27 spin-polarized electrons on Haldane's sphere at 2l = 52 with V₁ repulsion

N = 27 spin-polarized electrons share the 53 orbitals of one Landau level on a sphere, a finite shell with l = 26. That is the value 2l = 2 N − 2 of the composite-fermion liquid ν = 1/2 state. With n_m the number of pairs of angular momentum 2l − m (m odd), and Haldane's pseudopotentials V_m as coefficients,
H = n₁.
Bound the ground-state energy E.

Bounds are rounded outwards (lower ones down, upper ones up), and the certificate's constant down. Gaps come from the printed numbers, and the shares of the excess are rounded to sum to 100%.

The 26 numbers n_m ≥ 0 sum to 351. Spread evenly over the pair states they give 26.24, the mean energy of all 9.7×10¹⁴ states. The occupations 10001111110000000011111111100000000011111111000001110 of the L_z orbitals give E ≤ 17.28. An unrestricted determinant (2 s) gives E ≤ 15.98. Gaps to the best upper bound are given as shares of the 10.26 gained below that mean.

Minimizing ⟨H⟩ over mean n_m, under conditions that every state obeys, bounds E from below. The rank-k density multipole has the square G_k = 27 + 2 Σ R_k(m) n_m ≥ 0, where the 6j symbol in R_k(m) = 53(−1)^m{26 26 52−m; 26 26 k} makes it a polynomial in x = (52 − m)(53 − m)/1404 − 1: R₁ = x, R₂ = (1404 x² + x − 468)/935. The 26 holes form h_m = n_m − (1/53) w_m ≥ 0 pairs in a channel of w_m states, so n₁ ≥ 103/53, n₃ ≥ 99/53, n₅ ≥ 95/53 and so on.
The G_k with k ≤ 6 leave the bound at the trivial 0.
With G₁, …, G₈ alone, the minimum 0.62 has n₁ ≈ 0.625, n₃ ≈ 71.74, n₉ ≈ 19.71, n₁₁ ≈ 84.40, n₂₁ ≈ 63.74, n₂₃ ≈ 35.92, n₃₅ ≈ 61.15, n₃₇ ≈ 2.49 and n₅₁ ≈ 11.24, where R₈ ≈ −0.452, 0.173, −0.288, −0.126, −0.223, −0.285, 0.080, −0.160, 0.949 and G₁ = G₂ = G₃ = G₄ = G₅ = G₆ = G₇ = G₈ = 0. Dually, with rounded multipliers, every V_m ≥ 0.1268 + 0.3708 R₁ + 0.5607 R₂ + 0.6521 R₃ + 0.6270 R₄ + 0.5056 R₅ + 0.3313 R₆ + 0.1615 R₇ + 0.0442 R₈, and Σ R_k n_m ≥ −13.5, so E ≥ 351·0.1268 − 13.5·3.2532 ≥ 0.58.
Each row gives the bound, and the multipole that its minimum violates most, both from unrounded n_m.
conditions | E ≥ | gap | worst multipole | time
G_k, k ≤ 6 | 0.00 | 156% | G₇ = −112 | 7 ms
G_k, k ≤ 8 | 0.62 | 150% | G₁₉ = −44 | 10 ms
G_k, k ≤ 10 | 0.62 | 150% | G₁₉ = −44 | 10 ms
G_k, k ≤ 12 | 0.67 | 149% | G₁₉ = −55 | 20 ms
G_k, k ≤ 16 | 0.70 | 149% | G₁₇ = −58 | 60 ms
G_k, k ≤ 20 | 3.27 | 124% | G₂₁ = −25 | 0.2 s
G_k, k ≤ 28 | 3.51 | 122% | G₃₂ = −20 | 0.5 s
G_k, k ≤ 52 | 3.57 | 121% | all ≥ 0 | 7 s
all G_k, holes | 3.58 | 121% | all ≥ 0 | 6 s

A rounded certificate for the full linear program subtracts
0.1883 G₁ + 0.2553 G₂ + 0.2601 G₃ + 0.2114 G₄ + 0.1402 G₅ + 0.0693 G₆ + 0.0216 G₇ + 0.0047 G₁₃ + 0.0178 G₁₄ + 0.0479 G₁₅ + 0.078 G₁₆ + 0.0995 G₁₇ + 0.1003 G₁₈ + 0.0846 G₁₉ + 0.0527 G₂₀ + 0.0246 G₂₁ + 0.0021 G₂₅ + 0.0012 G₃₁ + 0.0017 G₃₂ + 0.0042 G₄₄ + 0.0071 h₁₉ + 0.0009 h₃₁ + 0.0062 h₄₅ + 0.0002 h₄₉ + 0.0331 h₅₁
from H, leaving the constant −44.95514 and pair energies ≥ 0.13816. So E ≥ 351·0.13816 − 44.95514 ≥ 3.53. The best trial state's excess of 12.45 over that sits, by unrounded values, in G₄ (14%), G₅ (12%), G₃ (11%), G₁₇ (8%), G₁₈ (8%) and G₆ (7%), with the other 40% in smaller terms. The unrounded certificate, which isn't printed, proves the stronger 3.58.

For cubic O, O†O + OO† has no three-body part, so it constrains the n_m too. Its positivity for O = a†a†a† (T1: 73 blocks up to 9×9, 0.4 s) gives 7.29 (gap 85%). Adding O = a†a†a (T2: 77 blocks up to 26×26, 1 s) gives 10.48 (gap 54%). In all, 10.48 ≤ E ≤ 15.98, with the lower bound from the run with T2, whose own certificate isn't printed.

The mean n_m for m ≤ 19 at each optimum, and the structure factor from all the unrounded n_m (uncertified):
m | x | spread evenly | linear program | + T1, T2 | best trial
1 | 0.89 | 26.24 | 3.58 | 10.48 | 15.98
3 | 0.75 | 25.22 | 58.12 | 40.93 | 32.37
5 | 0.61 | 24.20 | 16.37 | 23.68 | 25.24
7 | 0.47 | 23.18 | 2.60 | 15.70 | 18.35
9 | 0.35 | 22.16 | 31.13 | 20.19 | 21.07
11 | 0.23 | 21.14 | 20.77 | 27.16 | 24.71
13 | 0.11 | 20.12 | 39.53 | 23.35 | 23.82
15 | 0.001 | 19.10 | 7.55 | 20.20 | 19.76
17 | −0.10 | 18.08 | 27.48 | 15.65 | 15.98
19 | −0.20 | 17.07 | 1.26 | 14.88 | 14.66
G_k/27 for k = 1, …, 12, linear program: 0, 0, 0, 0, 0, 0, 0, 1.01, 3.74, 1.73, 1.40, 1.25.
+ T1, T2: 0.001, 0.03, 0.06, 0.12, 0.20, 0.32, 0.54, 1.13, 2.01, 1.34, 0.93, 0.70.
Best trial: 0.04, 0.11, 0.19, 0.29, 0.39, 0.49, 0.57, 0.78, 1.62, 0.84, 0.68, 0.63.

Adding ⟨H⟩ ≤ 15.98 and extremizing each quantity proves that every ground state has 23.74 ≤ ⟨n₃⟩ ≤ 42.30, 3.33 ≤ ⟨G₉⟩ ≤ 77.65 and G₁ ≤ 33.0. As L(L + 1) = 702 G₁, its angular momentum is L ≤ 151, out of a possible 351.